A lower bound worked in full for singlet diaminocarbene (H₂NCNH₂) with N1–H1 at 2 Å, (4e, 4o)

The model geometry, chosen for the singlet, is planar C2v, with these bond lengths in Å: each C–N 1.34; N1–H1, N2–H3 1.02; N1–H2, N2–H4 1.01. Angles: N2–C–N1 113°, H1–N1–C 125°, H2–N1–C 119°. Dihedral: N2–C–N1–H1 0°. From there N1–H1 is set to 2 Å, the pieces moving rigidly. H is the Coulomb Hamiltonian of 4 electrons in the 4 natural orbitals of a ¹A′ CASSCF/cc-pVDZ solution, with 10 inner orbitals (9 a′, 1 a″) kept full.

Orbitals (Cs labels; main atomic weights):
1 (a″): π(C–N1); N1 2p 82%, C 2p 13%
2 (a′): σ(N1–H1); H1 1s 50%, N1 2p 34%
3 (a′): σ*(N1–H1); H1 1s 49%, N1 2p 32%
4 (a″): π*(C–N); C 2p 50%, N1 2p 15%, non-valence 28%

With E_pq = Σ_σ a†_pσ a_qσ, and leaving out the constant energy of the nuclei and inner orbitals, H = Σ h_pq E_pq + ½ Σ (pq|rs)(E_pq E_rs − δ_qr E_ps). The integrals below, rounded to whole millihartrees (mEh), define this finite model, whose lower bounds say nothing about the continuum. Those not related to them by permutation symmetry are zero.
h₁₁ = −1717, h₂₂ = −1528, h₃₃ = −1402, h₄₄ = −1027, h₁₄ = 304, h₂₃ = 241
(11|11) = 570, (22|22) = 428, (33|33) = 463, (44|44) = 512, (11|22) = 363, (11|33) = 380, (11|44) = 512, (22|33) = 438, (22|44) = 334, (33|44) = 353
(12|12) = 13, (13|13) = 15, (14|14) = 139, (23|23) = 173, (24|24) = 8, (34|34) = 12
(11|14) = −149, (11|23) = −136, (12|13) = −13, (12|24) = −6, (12|34) = 9, (13|24) = 8, (13|34) = −10, (14|22) = −76, (14|23) = 53, (14|33) = −90, (14|44) = −107, (22|23) = 19, (23|33) = 19, (23|44) = −131, (24|34) = −9

Enclose its lowest singlet energy E by a trial state and a certificate short enough to check.

Energy bounds are rounded outwards (lower ones down, upper ones up), and floors on eigenvalues and the certificate's constant are rounded down. Gaps come from the printed energies.

The determinant Φ with occupations |2200⟩ has E₀ = 2h₁₁ + 2h₂₂ + (11|11) + (22|22) + 4(11|22) − 2(12|12) = −4066. These orthogonal functions have its spin:
E₃₂²Φ/2, with coupling to Φ (23|23) = 173, lies −2h₂₂ + 2h₃₃ − (22|22) + (33|33) − 4(11|22) + 4(11|33) + 2(12|12) − 2(13|13) = 351 above it
E₄₁²Φ/2, with coupling to Φ (14|14) = 139, lies −2h₁₁ + 2h₄₄ − (11|11) + (44|44) − 4(11|22) + 4(22|44) + 2(12|12) − 2(24|24) = 1216 above it
E₃₁²E₄₂²Φ/4, with coupling to Φ 0
E₃₂E₄₁Φ, with squared norm 4 and coupling to Φ −2(13|24) + 4(14|23) = 196
On Φ and these, H − E₀ has the lower triangle [0; 173, 351; 139, 0, 1216; 0, 139, 173, 1571; 196, 194, 194, 196, 4240]. The coefficients 1, −0.4, −0.11, 0.05, −0.02 give E ≤ −4066 − 104.2203/1.1762 ≤ −4154.60. Full CI, which is numerically exact, gives E ≤ −4155.642, so the correlation energy E₀ − E is 89.642 mEh.

On 4 electrons, H is a sum over pairs of K = (h + h′)/3 + v, where h and h′ act on the pair's two electrons and v is their repulsion. A singlet has on average 3 singlet and 3 triplet pairs. Each costs at least K's lowest eigenvalue for its spin (the D condition). The normalized pair 11 has 2×(−1717)/3 + 570 = −574.7, and 12 has (−1717 − 1528)/3 + 363 ± 13. Here are K's blocks, as rounded lower triangles, each with a floor on its eigenvalues that was proved by exact elimination.
Singlet 11, 14, 22, 23, 33, 44: [−574.7; −67.4, −263.7; 13.0, −8.5, −590.7; −18.4, 17.0, 140.5, −365.7; 15.0, −14.1, 173.0, 140.5, −471.7; 139.0, −8.0, 8.0, −12.7, 12.0, −172.7] ≥ −718.8
Singlet 12, 13, 24, 34: [−705.7; −68.7, −644.7; 19.3, 62.0, −509.7; 61.0, 1.3, −59.7, −444.7] ≥ −772.7
Triplet 12, 13, 24, 34: [−731.7; −42.7, −674.7; −31.3, −44.0, −525.7; −45.0, −21.3, −41.7, −468.7] ≥ −775.3
Triplet 14, 23: [−541.7; 1.0, −711.7] ≥ −711.8
So E ≥ −3×772.7 − 3×775.3 = −4644.0, a gap of 545% of the correlation energy.

Holes give the Q condition. The full shell has the Fock elements F₁₁ = −1717 + 570 + 2×363 − 13 + 2×380 − 15 + 2×512 − 139 = 1196, F₂₂ = −1528 + 428 + 2×363 − 13 + 2×438 − 173 + 2×334 − 8 = 976, F₃₃ = −1402 + 463 + 2×380 − 15 + 2×438 − 173 + 2×353 − 12 = 1203, F₄₄ = −1027 + 512 + 2×512 − 139 + 2×334 − 8 + 2×353 − 12 = 1724, F₁₄ = −268 and F₂₃ = −233, and the energy tr(h + F) = −575. Its 4 holes have −F for h and the same repulsion, and form 3 singlet and 3 triplet pairs.
Singlet 11, 14, 22, 23, 33, 44: [−227.3; −84.4, −322.3; 13.0, −8.5, −222.7; −18.4, 17.0, 136.7, −115.3; 15.0, −14.1, 173.0, 136.7, −339.0; 139.0, −25.0, 8.0, −12.7, 12.0, −637.3] ≥ −680.4
Singlet 12, 13, 24, 34: [−348.0; −71.3, −404.7; 7.3, 62.0, −558.0; 61.0, −10.7, −62.3, −610.7] ≥ −667.3
Triplet 12, 13, 24, 34: [−374.0; −45.3, −434.7; −19.3, −44.0, −574.0; −45.0, −9.3, −44.3, −634.7] ≥ −672.0
Triplet 14, 23: [−600.3; 1.0, −461.3] ≥ −600.4
So E ≥ −575 − 3×680.4 − 3×672.0 = −4632.2, a gap of 532%.

Subtracting squares first does better. Let γ_pq = ⟨E_pq⟩ and Γ_pq,rs = Σ_στ ⟨a†_pσ a†_qτ a_sτ a_rσ⟩ = Γ_qp,sr = Γ_rs,pq in a real state, so that ⟨H⟩ = Σ h_pq γ_pq + ½ Σ (pr|qs) Γ_pq,rs. ‖B‖² is ⟨B†B⟩ summed over any spin components, and P†_pq = a†_p↑a†_q↓ + a†_q↑a†_p↓ (one term if p = q).
s₁ = ‖P†₂₂ + 0.61P†₂₃ + 0.4P†₃₃‖² = 1.9042 − 1.3721γ₂₂ − 0.5321γ₃₃ − 1.708γ₂₃ + 0.5Γ₂₂,₂₂ + 0.3721Γ₂₃,₂₃ + 0.3721Γ₂₃,₃₂ + 0.08Γ₃₃,₃₃ + 1.22Γ₂₂,₂₃ + 0.4Γ₂₂,₃₃ + 0.488Γ₂₃,₃₃
s₂ = ‖E₁₄ + 0.21E₂₃ + 0.15E₃₂ + 0.15E₄₁‖² = 0.0225γ₁₁ + 0.0225γ₂₂ + 0.0441γ₃₃ + γ₄₄ + 1.0225Γ₁₄,₄₁ + 0.0666Γ₂₃,₃₂ + 0.3Γ₁₁,₄₄ + 0.363Γ₁₂,₄₃ + 0.465Γ₁₃,₄₂ + 0.063Γ₂₂,₃₃
s₃ = ‖P†₁₃ − 0.74P†₁₂ − 0.11P†₃₄‖² = 3.1194 − 1.5476γ₁₁ − 0.5476γ₂₂ − 1.0121γ₃₃ − 0.0121γ₄₄ + 0.22γ₁₄ + 1.48γ₂₃ + 0.5476Γ₁₂,₁₂ + 0.5476Γ₁₂,₂₁ + Γ₁₃,₁₃ + Γ₁₃,₃₁ + 0.0121Γ₃₄,₃₄ + 0.0121Γ₃₄,₄₃ − 1.48Γ₁₂,₁₃ − 1.48Γ₁₂,₃₁ + 0.1628Γ₁₂,₃₄ + 0.1628Γ₁₂,₄₃ − 0.22Γ₁₃,₃₄ − 0.22Γ₁₃,₄₃
s₄ = ‖P†₂₃ + 0.13P†₁₁ + 0.01P†₁₄ + 0.01P†₄₄‖² = 2.0172 − 0.017γ₁₁ − γ₂₂ − γ₃₃ − 0.0002γ₄₄ − 0.0028γ₁₄ + 0.00845Γ₁₁,₁₁ + 0.0001Γ₁₄,₁₄ + 0.0001Γ₁₄,₄₁ + Γ₂₃,₂₃ + Γ₂₃,₃₂ + 0.00005Γ₄₄,₄₄ + 0.0026Γ₁₁,₁₄ + 0.26Γ₁₁,₂₃ + 0.0013Γ₁₁,₄₄ + 0.02Γ₁₄,₂₃ + 0.02Γ₁₄,₃₂ + 0.0002Γ₁₄,₄₄ + 0.02Γ₂₃,₄₄
s₅ = ‖P†₁₁ − 0.37P†₁₄ + 0.15P†₄₄ − 0.13P†₂₃‖² = 1.3301 − 1.1369γ₁₁ − 0.0169γ₂₂ − 0.0169γ₃₃ − 0.1594γ₄₄ + 0.851γ₁₄ + 0.5Γ₁₁,₁₁ + 0.1369Γ₁₄,₁₄ + 0.1369Γ₁₄,₄₁ + 0.0169Γ₂₃,₂₃ + 0.0169Γ₂₃,₃₂ + 0.01125Γ₄₄,₄₄ − 0.74Γ₁₁,₁₄ − 0.26Γ₁₁,₂₃ + 0.15Γ₁₁,₄₄ + 0.0962Γ₁₄,₂₃ + 0.0962Γ₁₄,₃₂ − 0.111Γ₁₄,₄₄ − 0.039Γ₂₃,₄₄
s₆ = ‖P†₁₂ + 0.74P†₁₃ + 0.05P†₃₄‖² = 3.1002 − 1.5476γ₁₁ − γ₂₂ − 0.5501γ₃₃ − 0.0025γ₄₄ − 0.074γ₁₄ − 1.48γ₂₃ + Γ₁₂,₁₂ + Γ₁₂,₂₁ + 0.5476Γ₁₃,₁₃ + 0.5476Γ₁₃,₃₁ + 0.0025Γ₃₄,₃₄ + 0.0025Γ₃₄,₄₃ + 1.48Γ₁₂,₁₃ + 1.48Γ₁₂,₃₁ + 0.1Γ₁₂,₃₄ + 0.1Γ₁₂,₄₃ + 0.074Γ₁₃,₃₄ + 0.074Γ₁₃,₄₃
s₇ = ‖E₃₄ + 0.53E₂₁ + 0.47E₁₂‖² = 0.2809γ₁₁ + 0.2209γ₂₂ + γ₄₄ + 0.5018Γ₁₂,₂₁ + Γ₃₄,₄₃ + 0.4982Γ₁₁,₂₂ + 1.06Γ₁₃,₂₄ + 0.94Γ₁₄,₂₃
s₈ = ‖P†₂₃ − 0.52P†₂₂ − 0.23P†₃₃‖² = 2.3233 − 1.2704γ₂₂ − 1.0529γ₃₃ + 1.5γ₂₃ + 0.1352Γ₂₂,₂₂ + Γ₂₃,₂₃ + Γ₂₃,₃₂ + 0.02645Γ₃₃,₃₃ − 1.04Γ₂₂,₂₃ + 0.1196Γ₂₂,₃₃ − 0.46Γ₂₃,₃₃
s₉ = ‖E₂₃ + 0.37E₃₂ − 0.27E₁₄ + 0.02E₄₁‖² = 0.0004γ₁₁ + 0.1369γ₂₂ + γ₃₃ + 0.0729γ₄₄ + 0.0733Γ₁₄,₄₁ + 1.1369Γ₂₃,₃₂ − 0.0108Γ₁₁,₄₄ − 0.1598Γ₁₂,₄₃ − 0.5252Γ₁₃,₄₂ + 0.74Γ₂₂,₃₃

In ⟨H⟩ − 168.6s₁ − 248s₂ − 34.8s₃ − 52s₄ − 198s₅ − 17.8s₆ − 13s₇ − 6.7s₈ − 9s₉, these coefficients change:
constant: −1.9042×168.6 − 3.1194×34.8 − 2.0172×52 − 1.3301×198 − 3.1002×17.8 − 2.3233×6.7 ≥ −868.61
γ₁₁: −1717 − 0.0225×248 + 1.5476×34.8 + 0.017×52 + 1.1369×198 + 1.5476×17.8 − 0.2809×13 − 0.0004×9 ≈ −1418.84
γ₂₂: −1528 + 1.3721×168.6 − 0.0225×248 + 0.5476×34.8 + 52 + 0.0169×198 + 17.8 − 0.2209×13 + 1.2704×6.7 − 0.1369×9 ≈ −1205.63
γ₃₃: −1402 + 0.5321×168.6 − 0.0441×248 + 1.0121×34.8 + 52 + 0.0169×198 + 0.5501×17.8 + 1.0529×6.7 − 9 ≈ −1224.81
γ₄₄: −1027 − 248 + 0.0121×34.8 + 0.0002×52 + 0.1594×198 + 0.0025×17.8 − 13 − 0.0729×9 ≈ −1256.62
γ₁₄: 608 − 0.22×34.8 + 0.0028×52 − 0.851×198 + 0.074×17.8 ≈ 433.31
γ₂₃: 482 + 1.708×168.6 − 1.48×34.8 + 1.48×17.8 − 1.5×6.7 ≈ 734.76
Γ₁₁,₁₁: 285 − 0.00845×52 − 0.5×198 ≈ 185.56
Γ₁₂,₁₂: 363 − 0.5476×34.8 − 17.8 ≈ 326.14
Γ₁₂,₂₁: 13 − 0.5476×34.8 − 17.8 − 0.5018×13 ≈ −30.38
Γ₁₃,₁₃: 380 − 34.8 − 0.5476×17.8 ≈ 335.45
Γ₁₃,₃₁: 15 − 34.8 − 0.5476×17.8 ≈ −29.55
Γ₁₄,₁₄: 512 − 0.0001×52 − 0.1369×198 ≈ 484.89
Γ₁₄,₄₁: 139 − 1.0225×248 − 0.0001×52 − 0.1369×198 − 0.0733×9 ≈ −142.35
Γ₂₂,₂₂: 214 − 0.5×168.6 − 0.1352×6.7 ≈ 128.79
Γ₂₃,₂₃: 438 − 0.3721×168.6 − 52 − 0.0169×198 − 6.7 ≈ 313.22
Γ₂₃,₃₂: 173 − 0.3721×168.6 − 0.0666×248 − 52 − 0.0169×198 − 6.7 − 1.1369×9 ≈ 21.47
Γ₃₃,₃₃: 231.5 − 0.08×168.6 − 0.02645×6.7 ≈ 217.83
Γ₃₄,₃₄: 353 − 0.0121×34.8 − 0.0025×17.8 ≈ 352.53
Γ₃₄,₄₃: 12 − 0.0121×34.8 − 0.0025×17.8 − 13 ≈ −1.47
Γ₄₄,₄₄: 256 − 0.00005×52 − 0.01125×198 ≈ 253.77
Γ₁₁,₁₄: −298 − 0.0026×52 + 0.74×198 ≈ −151.62
Γ₁₁,₂₂: 13 − 0.4982×13 ≈ 6.52
Γ₁₁,₂₃: −26 − 0.26×52 + 0.26×198 = 11.96
Γ₁₁,₄₄: 139 − 0.3×248 − 0.0013×52 − 0.15×198 + 0.0108×9 ≈ 34.93
Γ₁₂,₁₃: −272 + 1.48×34.8 − 1.48×17.8 = −246.84
Γ₁₂,₃₁: −26 + 1.48×34.8 − 1.48×17.8 = −0.84
Γ₁₂,₃₄: 16 − 0.1628×34.8 − 0.1×17.8 ≈ 8.55
Γ₁₂,₄₃: 106 − 0.363×248 − 0.1628×34.8 − 0.1×17.8 + 0.1598×9 ≈ 9.97
Γ₁₃,₂₄: 18 − 1.06×13 = 4.22
Γ₁₃,₃₄: −20 + 0.22×34.8 − 0.074×17.8 ≈ −13.66
Γ₁₃,₄₂: 106 − 0.465×248 + 0.5252×9 ≈ −4.59
Γ₁₃,₄₃: −180 + 0.22×34.8 − 0.074×17.8 ≈ −173.66
Γ₁₄,₂₃: 18 − 0.02×52 − 0.0962×198 − 0.94×13 ≈ −14.31
Γ₁₄,₃₂: 16 − 0.02×52 − 0.0962×198 ≈ −4.09
Γ₁₄,₄₄: −214 − 0.0002×52 + 0.111×198 ≈ −192.03
Γ₂₂,₂₃: 38 − 1.22×168.6 + 1.04×6.7 ≈ −160.72
Γ₂₂,₃₃: 173 − 0.4×168.6 − 0.063×248 − 0.1196×6.7 − 0.74×9 ≈ 82.47
Γ₂₃,₃₃: 38 − 0.488×168.6 + 0.46×6.7 ≈ −41.19
Γ₂₃,₄₄: −18 − 0.02×52 + 0.039×198 ≈ −11.32
Sharing each, unrounded, among its equal moments gives new integrals, and a new K.
Singlet 11, 14, 22, 23, 33, 44: [−574.77; −5.08, −549.28; 6.52, −8.49, −546.17; 8.46, −9.20, 59.54, −475.46; 15.00, −14.14, 82.47, 144.06, −380.87; 34.93, −33.66, 8.00, −8.00, 12.00, −330.21] ≥ −580.66
Singlet 12, 13, 24, 34: [−579.06; −1.38, −575.31; −9.78, −0.19, −478.75; 9.26, −21.44, −17.54, −476.07] ≥ −580.63
Triplet 12, 13, 24, 34: [−518.30; −0.54, −516.22; −2.22, 4.41, −494.75; −0.71, 7.78, 0.46, −473.14] ≥ −518.52
Triplet 14, 23: [−264.58; −5.11, −518.40] ≥ −518.51
So E ≥ −868.61 − 3×580.66 − 3×518.52 = −4166.15, a gap of 12%, and with the short trial state −4166.15 ≤ E ≤ −4154.60.

What each square buys, with the weights optimized afresh each time:
square | E ≥ with those up to it | E ≥ with all but it
s₁ | −4292.5 | −4377
s₂ | −4274.5 | −4232.2
s₃ | −4263.8 | −4205.6
s₄ | −4251.2 | −4196.5
s₅ | −4215.8 | −4245.6
s₆ | −4181.0 | −4195.8
s₇ | −4172.4 | −4181.0
s₈ | −4166.6 | −4168.5
s₉ | −4165.9 | −4166.6

A semidefinite program over all squares of aa, a†a† and a†a (DQG) certifies −4157.630 (a gap of 2.2%, in 0.02 s). Adding T1 and T2′, the sums of two squares of cubic operators whose three-electron terms cancel, gives −4155.674 (a gap of 0.036%, in 0.04 s).